SU(2) electrons at fillings 1/3, 3/5 and 3/2 of bilayer graphene's N = 2 Landau level, between two metal gates

Electrons with two degenerate flavours on the infinite plane are confined to bilayer graphene's N = 2 Landau level, with ν particles per flux quantum. Lengths are in magnetic lengths ℓ, and energies in e²/ℓ. Metal planes lie at distance 1 on both sides. The pair potential is v(r) = Σⱼ (−1)ʲ/√(r² + 4j²), summed over all integers j, with transform v̂(k) = 2π tanh(k)/k. The level's form factor is F = 1 − (1/2)x + (1/16)x², with x = k². We bound ε, the least interaction energy per particle less the uniform mean field, over all flavour states, in this projected model.

Bounds are rounded outwards: lower ones and their terms down, and upper ones (the trial states' energies) up. Gaps and percentages come from the printed numbers.

The guiding centres Rⱼ have a structure factor s = ⟨|Σⱼ exp(ik·Rⱼ)|²⟩/N ≥ 0, averaged over angles and without the mean density's peak. Write x = k² and [f] = ∫s f exp(−x/2) dx. A particle has on average aₘ = 2ν − 2(−1)ᵐ + [Lₘ] ≥ 0 partners of relative angular momentum m, with Laguerre's Lₘ(x). Swapping a pair's flavours gives −(−1)ᵐ, so the SU(2) generators' structure factor, also nonnegative, has moments [Lₘ]′ = 3 − (3/2)aₘ for even m and −3 + (1/2)aₘ for odd m. Pairs of holes can't be negative in number either, so aₘ ≥ 12 − 12/ν for odd m and 4 − 4/ν for even m. With U = (1 − (1/2)x + (1/16)x²)² v̂/(4π), ε = ε₀ + [U]/2, where ε₀ = −½∫U exp(−x/2) dx = −0.15702, rounded down. Since s ≥ 0, any W ≤ U has [W] ≤ [U], and any Y ≥ 0 has [Y] ≥ 0. A certificate is a W whose moment the constraints bound from below. Interval arithmetic proves each inequality for all x > 0.

ν = 1/3.
W = 0.09055L₀ + 0.0471L₁ + 0.0306L₂ + 0.0118L₄ + 0.001L₅ = 0.18105 − 0.1605x + 0.1114x²/2 − 0.0572x³/6 + 0.0168x⁴/24 − 0.001x⁵/120 ≤ U
Y = 0.0001L₀ ≥ 0

x | 0.5 | 1 | 2.4 | 2.6 | 4 | 7.6 | 9.4 | 15
U | 0.2524 | 0.1205 | 0.0075 | 0.0043 | 0 | 0.1180 | 0.5393 | 7.377
W | 0.1136 | 0.0674 | 0.0075 | 0.0037 | −0.0092 | 0.1176 | 0.5294 | 7.240
Y | 0.0001 | 0.0001 | 0.0001 | 0.0001 | 0.0001 | 0.0001 | 0.0001 | 0.0001

So [W] − [Y]′ = 0.1694 − 0.3621ν + 0.0907a₀ + 0.0471a₁ + 0.0306a₂ + 0.0118a₄ + 0.001a₅, and ε ≥ −0.15702 + 0.02435 = −0.13267.

ν = 3/5.
W = −0.0000015L₀ + 0.001881L₂ + 0.001679L₄ + 0.002006L₆ + 0.00067L₇ = 0.0062345 − 0.027204x + 0.056115x²/2 − 0.070286x³/6 + 0.055219x⁴/24 − 0.026106x⁵/120 + 0.006696x⁶/720 − 0.00067x⁷/5040 ≤ U
Y = 0.000001L₀ ≥ 0

x | 0.5 | 1 | 2.4 | 3.2 | 5.4 | 6.4 | 10 | 15
U | 0.2524 | 0.1205 | 0.0075 | 0.0004 | 0.0032 | 0.0253 | 0.7976 | 7.377
W | −0.0017 | −0.0025 | 0.0013 | 0.0004 | 0.0032 | 0.0153 | 0.0492 | 0.8701
Y | 1×10⁻⁶ | 1×10⁻⁶ | 1×10⁻⁶ | 1×10⁻⁶ | 1×10⁻⁶ | 1×10⁻⁶ | 1×10⁻⁶ | 1×10⁻⁶

So [W] − [Y]′ = 0.009786 − 0.012469ν + 0.001881a₂ + 0.001679a₄ + 0.002006a₆ + 0.00067a₇, and ε ≥ −0.15702 + 0.00115 = −0.15587.

ν = 3/2.
W = −0.000015L₀ + 0.00139L₁ + 0.00472L₂ + 0.00467L₄ + 0.00224L₆ + 0.0011L₇ = 0.014105 − 0.05065x + 0.08944x²/2 − 0.10198x³/6 + 0.07677x⁴/24 − 0.03654x⁵/120 + 0.00994x⁶/720 − 0.0011x⁷/5040 ≤ U
Y = 0.00001L₀ ≥ 0

x | 0.5 | 1 | 2.2 | 3.3 | 5.3 | 6.2 | 10 | 15
U | 0.2524 | 0.1205 | 0.0125 | 0.0002 | 0.0024 | 0.0181 | 0.7976 | 7.377
W | −0.0020 | −0.0059 | −0.0011 | 0.0002 | 0.0023 | 0.0126 | 0.1435 | 2.623
Y | 0.00001 | 0.00001 | 0.00001 | 0.00001 | 0.00001 | 0.00001 | 0.00001 | 0.00001

So [W] − [Y]′ ≥ 0.00137 + 0.00139(a₁ − 4) + 0.00472(a₂ − 4/3) + 0.00467(a₄ − 4/3) + 0.00224(a₆ − 4/3) + 0.0011(a₇ − 4), and ε ≥ −0.15702 + 0.00068 = −0.15634.

Upper bounds come from Hartree–Fock states with full flavours and one partly filled. Uniform occupation f of a flavour gives its particles fε₀. Each crystal starts as named and is iterated towards self-consistency, which changes its pattern where marked. Two crystals that converged poorly are left out.

State | ν = 1/3 | ν = 3/5 | ν = 3/2
uniform occupation | −0.0523 | −0.0942 | −0.1308
stripes | −0.0988 (period 4.2) | −0.1238 (period 4) | −0.1436 (period 4)
triangular Wigner crystal | −0.1114 | −0.1298 (of holes) | −0.1449
triangular crystal of 2-particle bubbles | −0.0863 | −0.1199 (of holes) | −0.1431
triangular crystal of 3-particle bubbles | −0.0591 | −0.1068 (of holes) | −0.1397
triangular crystal of 4-particle bubbles | −0.0985 (relaxed to another pattern) | – | –

Optimized lower bounds follow, first from the pair constraints up to a given m, and last with one group of them left out.

Constraints | ν = 1/3 | ν = 3/5 | ν = 3/2 | Time
s ≥ 0 alone | −0.1571 | −0.1571 | −0.1571 | –
m ≤ 1 | −0.1564 | −0.1571 | −0.1571 | 0.04 s
m ≤ 3 | −0.1458 | −0.1571 | −0.1571 | 0.08 s
m ≤ 5 | −0.1324 | −0.1571 | −0.1571 | 0.07 s
m ≤ 7 | −0.1323 | −0.1559 | −0.1564 | 0.1 s
m ≤ 11 | −0.1320 | −0.1559 | −0.1564 | 0.2 s
m ≤ 15 | −0.1315 | −0.1559 | −0.1564 | 0.2 s
m ≤ 19 | −0.1315 | −0.1559 | −0.1564 | 0.2 s
m ≤ 19 without aₘ ≥ 0 | −0.1571 | −0.1571 | −0.1564 | –
m ≤ 19 without the flavour channel | −0.1317 | −0.1559 | −0.1564 | –
m ≤ 19 without hole pairs | – | – | −0.1571 | –

With gaps relative to the best trial energy:
At ν = 1/3, −0.1315 ≤ ε ≤ −0.1114 (18%); at maximal polarization, the pair constraints of the one partly filled flavour give ε ≥ −0.1302.
At ν = 3/5, −0.15587 ≤ ε ≤ −0.1298 (20%); at maximal polarization, the pair constraints of the one partly filled flavour give ε ≥ −0.1475.
At ν = 3/2, −0.15634 ≤ ε ≤ −0.1449 (7.9%); at maximal polarization, the pair constraints of the one partly filled flavour give ε ≥ −0.1563.

The first amplitudes at the relaxations' optima are uncertified, and 0 means under 0.0005.

m | 0 | 1 | 2 | 3 | 4 | 5 | 6 | 7
pseudopotential Vₘ | 0.208 | 0.123 | 0.0808 | 0.0318 | 0.0313 | 0.0120 | 0.00595 | 0.00318
ν = 1/3: aₘ with pair constraints | 0 | 0 | 0 | 1.29 | 0 | 0 | 4.12 | 1.52
in the best trial state | 0 | 0.28 | 0 | 1.40 | 0 | 2.08 | 0 | 1.52
ν = 3/5: aₘ with pair constraints | 0.30 | 0.31 | 0 | 4.80 | 0 | 2.43 | 0 | 0
in the best trial state | 0 | 1.72 | 0 | 2.68 | 0 | 2.74 | 0 | 2.19
ν = 3/2: aₘ with pair constraints | 1.36 | 4.00 | 1.33 | 5.58 | 1.33 | 4.50 | 1.33 | 4.00